The Neumann gap of a polyomino of 24 squares

· · · A · · · ·
· · B C · · · ·
· · D E · F · ·
G H I J K L · ·
M N O P Q R S T
· · U · V W · ·
· · · · · X · ·

With ∂ψ/∂n = 0 on the boundary of these 24 unit squares, the continuum −∇² has λ₁ = 0. Bound λ₂. How good are the upper bounds from its area and moments?

Bounds are rounded outwards (lower ones down, upper ones up). Widths and ratios come from the printed bounds.

Let m be the mean of ψ on a square. Over adjacent pairs, Σ(m − m′)² ≤ ∫|∇ψ|², and the variance within the squares is at most ∫|∇ψ|²/π². Adding the variances between and within them gives 1/λ₂ ≤ 1/a + 1/π², where a is the gap of the squares' graph Laplacian.

Dropping BD, DI, GM, HN, IO, KQ, LR and VW leaves a tree. Join every pair of squares by its path. By Cauchy–Schwarz, 24/a is at most the largest total length of the paths through one link.

link | smaller side | sizes | each side's summed distances to it | total length
JP | ABCDEFGHIJKL | 12, 12 | 23, 27 | 12×12 + 12×23 + 12×27 = 744
PQ | QRSTVWX | 7, 17 | 12, 43 | 7×17 + 17×12 + 7×43 = 624
QR | RSTWX | 5, 19 | 6, 61 | 5×19 + 19×6 + 5×61 = 514
EJ | ABCDE | 5, 19 | 6, 51 | 5×19 + 19×6 + 5×51 = 464
OP | MNOU | 4, 20 | 4, 54 | 4×20 + 20×4 + 4×54 = 376
CE | ABC | 3, 21 | 2, 71 | 3×21 + 21×2 + 3×71 = 318
IJ | GHI | 3, 21 | 3, 56 | 3×21 + 21×3 + 3×56 = 294
JK | FKL | 3, 21 | 3, 56 | 3×21 + 21×3 + 3×56 = 294
RS | ST | 2, 22 | 1, 83 | 2×22 + 22×1 + 2×83 = 232
RW | WX | 2, 22 | 1, 83 | 2×22 + 22×1 + 2×83 = 232
HI | GH | 2, 22 | 1, 77 | 2×22 + 22×1 + 2×77 = 220
KL | FL | 2, 22 | 1, 77 | 2×22 + 22×1 + 2×77 = 220
NO | MN | 2, 22 | 1, 75 | 2×22 + 22×1 + 2×75 = 216
ST | T | 1, 23 | 0, 105 | 23 + 105 = 128
WX | X | 1, 23 | 0, 105 | 23 + 105 = 128
FL | F | 1, 23 | 0, 99 | 23 + 99 = 122
GH | G | 1, 23 | 0, 99 | 23 + 99 = 122
MN | M | 1, 23 | 0, 97 | 23 + 97 = 120
AC | A | 1, 23 | 0, 93 | 23 + 93 = 116
BC | B | 1, 23 | 0, 93 | 23 + 93 = 116
OU | U | 1, 23 | 0, 77 | 23 + 77 = 100
DE | D | 1, 23 | 0, 75 | 23 + 75 = 98
QV | V | 1, 23 | 0, 71 | 23 + 71 = 94

So a ≥ 1/31 and λ₂ ≥ 0.0321. The full Laplacian has the diagonal (1, 2, 3, 3, 3, 1, 2, 3, 4, 4, 3, 3, 2, 3, 4, 3, 4, 4, 2, 1, 1, 2, 3, 1). With 0.13 taken off it, the pivots are 0.870, 1.87, 1.19, 2.09, 1.02, 0.870, 1.87, 2.34, 2.49, 1.76, 2.30, 1.29, 1.17, 0.862, 0.468, −7.74, 4.46, 3.02, 1.54, 0.220, 0.981, 1.52, 1.16, 0.0060. Only P's is negative, so a > 0.13 and λ₂ ≥ 0.128. From above, try a bilinear ψ with these corner values:

  ·   ·   · −15 −15   ·   ·   ·   ·
  ·   · −13 −14 −14   ·   ·   ·   ·
  ·   · −12 −11 −11  13  13   ·   ·
−15 −14 −11  −8  −2  11  13   ·   ·
−15 −14 −11  −5   3  10  16  22  24
−15 −14 −10  −6   7  13  17  22  24
  ·   ·  −8  −9  13  15  17   ·   ·
  ·   ·   ·   ·   ·  18  17   ·   ·

Summed from A to X, ∫|∇ψ|² = (6 + 28 + 54 + 52 + 306 + 16 + 6 + 54 + 144 + 394 + 660 + 118 + 6 + 76 + 154 + 700 + 328 + 178 + 184 + 24 + 40 + 208 + 64 + 24)/6 = 1912/3, ∫ψ² = (7572 + 5638 + 5652 + 3994 + 2448 + 5632 + 7572 + 5652 + 2826 + 520 + 1410 + 5680 + 7572 + 5440 + 2380 + 346 + 2614 + 7144 + 13432 + 19056 + 2464 + 5284 + 8680 + 10110)/36 = 69559/18 and ∫ψ = −3/4. Without its mean, ψ gives λ₂ ≤ 0.165. On triangles of diameter h, Crouzeix–Raviart elements with Liu's correction, and conforming linear ones, give these lower and upper bounds:

h | edges | lower | upper | width/upper | time
1 | 161 | 0.138 | 0.168 | 18% | 8 ms
1/2 | 610 | 0.145 | 0.158 | 8.2% | 20 ms
1/4 | 2372 | 0.1490 | 0.1536 | 3.0% | 30 ms
1/8 | 9352 | 0.1503 | 0.1522 | 1.2% | 0.3 s (also bounding λ₃ to λ₆)

From the picture's lower left corner, the centroid is (89/24, 77/24), the variances of x and y are 1919/576 and 1175/576, and their covariance is −325/576. So 3x − y, less its mean, gives λ₂ ≤ 0.283, which is 1.9 times the table's 0.1522. The disc of equal area (Szegő–Weinberger) gives 1.8412²π/24 ≤ 0.444, or 2.9 times.